Entropy of the five-colouring problem on a three-dimensional net with coordination 5 and 6

The infinite net has sites A, B and C in each cell (x,y,z). The bonds are A–B, A–B(−1,0,0), A–C, A–C(0,0,−1), A–C(−1,0,−1), B–C, B–C(1,0,0), B–C(0,1,0) and their translates, where a bare letter means cell 0. Each site has one of the colours a, b, c, d, e, and δᵢⱼ is 1 for equal colours and 0 otherwise. The Boltzmann weight has a factor (1 − δᵢⱼ) for each bond. Z sums these weights on a box of N sites with free boundaries. Bound p = lim (ln Z)/N, the entropy per site.

Bounds are rounded outwards (lower ones down, upper ones up). Gaps and percentages come from the printed numbers.

Give the states a, b, c, d, e independent probabilities (1/2, 0, 1/2, 0, 0) on A; (0, 1/2, 0, 0, 1/2) on B; (0, 0, 0, 1, 0) on C, which breaks no exclusion. No state has an entropy above p, so p ≥ 0.4620.

Order the sites by z, then y, then x, then letter, and write the weight as a product of one factor W per site, which depends on that site and on a few earlier ones, its shield. Summing over the last site turns its W into a number R(shield), and so on backwards, so each site multiplies Z by between min R and max R. Moving a positive factor from some sites in one W to their translates in another leaves p unchanged, and can make R more even. Each site is numbered 0, and its shield 1, 2, … is the first k of its list, but always includes those before the semicolon, with which it interacts.
A: B(−1,0,0), C(0,0,−1), C(−1,0,−1); B(0,−1,0), B(1,−1,0), C(1,0,−1), C(−1,0,0), C(0,1,−1)
B: A; B(1,−1,0), C(1,0,−1), C(0,0,−1), B(−1,0,0), B(0,−1,0), C(0,1,−1), C(−1,1,−1)
C: B, A, B(−1,0,0), B(0,−1,0); C(−1,0,0), B(1,−1,0), C(−2,0,0), C(1,0,−1)
Shield states are listed up to permuting the colours. States that break an exclusion within the shield cannot occur, and are left out.

With nothing moved, only the sites that interact with site 0 matter.
A: W = (1 − δ₀₁)(1 − δ₀₂)(1 − δ₀₃), so R(aaa) = 4, R(aab) = R(aba) = R(abb) = 3, R(abc) = 2.
B: W = (1 − δ₀₁), and R = 4 always.
C: With the exclusion already obeyed on 1–2 and 2–3, W = (1 − δ₀₁)(1 − δ₀₂)(1 − δ₀₃)(1 − δ₀₄), so R(abaa) = R(abab) = 3, R(abcd) = 1, and otherwise R = 2.
Hence 2 × 4 × 1 ≤ e^(3p) ≤ 4 × 4 × 3, and 0.693 ≤ p ≤ 1.291.

At k = 3, move factors from 1,2 of A to 0,3 of B.
A: W = (1 − δ₀₁)(1 − δ₀₂)(1 − δ₀₃) · (3/4)^δ₁₂, so R(aaa) = R(aba) = R(abb) = 4×3/4 = 3, R(aab) = 3×3/4 = 9/4, R(abc) = 2.
B: W = (1 − δ₀₁) · (4/3)^δ₀₃, so R(aaa) = R(aba) = 4, R(aab) = R(abb) = R(abc) = 4/3 + 3 = 13/3.
C: With the exclusion already obeyed on 1–2 and 2–3, W = (1 − δ₀₁)(1 − δ₀₂)(1 − δ₀₃)(1 − δ₀₄), so R(abaa) = R(abab) = 3, R(abcd) = 1, and otherwise R = 2.
Hence 2 × 4 × 1 ≤ e^(3p) ≤ 3 × 13/3 × 3, and 0.693 ≤ p ≤ 1.222.

Next, arbitrary moved factors are optimized for each side separately, the lower one by a local search. The upper bound is then the Markov entropy decomposition, which replaces the entropy per site by that of a site given its shield. Gaps are relative to Δ ≈ 0.978, the midpoint of the best bounds.
k | shield states | p ≥ | p ≤ | gap/Δ | time
1 | 13 | 0.693 | 1.291 | 61% | 0.3 s
2 | 14 | 0.755 | 1.291 | 55% | 0.3 s
3 | 17 | 0.755 | 1.222 | 48% | 0.3 s
4 | 32 | 0.794 | 1.156 | 37% | 0.6 s
5 | 99 | 0.843 | 1.086 | 25% | 1 s
6 | 401 | 0.922 | 1.025 | 11% | 0.3 s
7 | 1,546 | 0.925 | 1.022 | 9.9% | 0.7 s
8 | 7,161 | 0.936 | 1.019 | 8.5% | 4 s

Adding C(1,0,−1) for A, B(0,−1,0) for B and B(1,−1,0) for C at k = 6 divides the gap by 2.4, while adding C(−1,0,0) for A, C(0,1,−1) for B and C(−2,0,0) for C at k = 7 removes 5.8% of it. The Bethe approximation, 1.0144, is not excluded by the bounds. At k = 6, the upper bound is 1.291 with nothing moved, no better with one-site factors, 1.078 with pairs, 1.037 with triples and 1.025 with four-site factors, as with all factors.